Ground state of 4 logarithmic charges on the interval (−1, 1) beside 3 fixed charges

4 classical unit charges move on the interval (−1, 1), with the pair energy −ln|x − x′|. Each also has the energy U(x) = −ln|x + 1| − (3/2) ln|x| − 5 ln|x − 1|, from a charge 1 fixed at −1, a charge 3/2 fixed at 0 and a charge 5 fixed at 1. Find the lowest energy E₀, and how many charges lie on each side of 0.

Bounds, including the cost of any other n, are rounded outwards (lower ones down, upper ones up). Gaps come from the printed bounds.

With the order fixed, and the number n of charges left of 0, every term is convex, so the energy lies above its tangent plane and a stationary point is that sector's minimum. Following Stieltjes, let y = Π(x − x_i). The force on x_i from the other mobile charges is y″/(2y′), and must equal U′ = −1/(x + 1) − (3/2)/x − 5/(x − 1). So (x³ − x)y″ + (15x² + 8x − 3)y′ vanishes at all 4 zeros of y, and is a multiple of y. The leading power fixes the factor as 72x + λ, with λ still free.

Moving 72xy to the left leaves a tridiagonal eigenvalue problem for λ:
1 ↦ −72x
x ↦ −57x² + 8x − 3
x² ↦ −40x³ + 16x² − 8x
x³ ↦ −21x⁴ + 24x³ − 15x²
x⁴ ↦ 32x⁴ − 24x³
The leading minors of λ minus this matrix, by the three-term recursion, are
λ
λ² − 8λ − 216
λ³ − 24λ² − 544λ + 3456
λ⁴ − 48λ³ − 568λ² + 21312λ + 46656
λ⁵ − 80λ⁴ + 464λ³ + 51584λ² − 361152λ − 3234816

The last has 5 real roots. Each gives a y with a different n, as isolating its zeros in interval arithmetic shows, so every sector is covered. Σx and E use the unrounded zeros.
λ | Σx | zeros | n | E, at least
−22.31 | −2.586 | −0.934, −0.785, −0.566, −0.301 | 4 | 5.7480
−5.31 | −1.777 | −0.922, −0.743, −0.471, 0.359 | 3 | 5.382359
13.162 | −0.897 | −0.902, −0.667, 0.206, 0.466 | 2 | 8.0406
34.744 | 0.131 | −0.858, 0.129, 0.316, 0.543 | 1 | 14.0321
59.713 | 1.32 | 0.088, 0.225, 0.402, 0.604 | 0 | 23.9552
Each sector attains its E, so 5.382359 ≤ E₀ ≤ 5.382360, with n = 3. Any other n costs at least 0.36 more. For n = 3, y ≈ x⁴ + 1.777x³ + 0.7018x² − 0.2052x − 0.1159.

Cluster bounds, for comparison. Averaging over all subsets of m charges, E is 12/(m(m − 1)) times the mean energy of a subset in the weaker field tU, with t = (m − 1)/3. The same equation gives a subset's minimum. The last column is the gap per pair, relative to the unit coupling.
m | t | best positions | minimum | factor | lower bound | gap
2 | 1/3 | −0.901, −0.388 | 0.51046 | 6 | 3.062 | 39%
3 | 2/3 | −0.903, −0.591, 0.355 | 2.37224 | 2 | 4.744 | 11%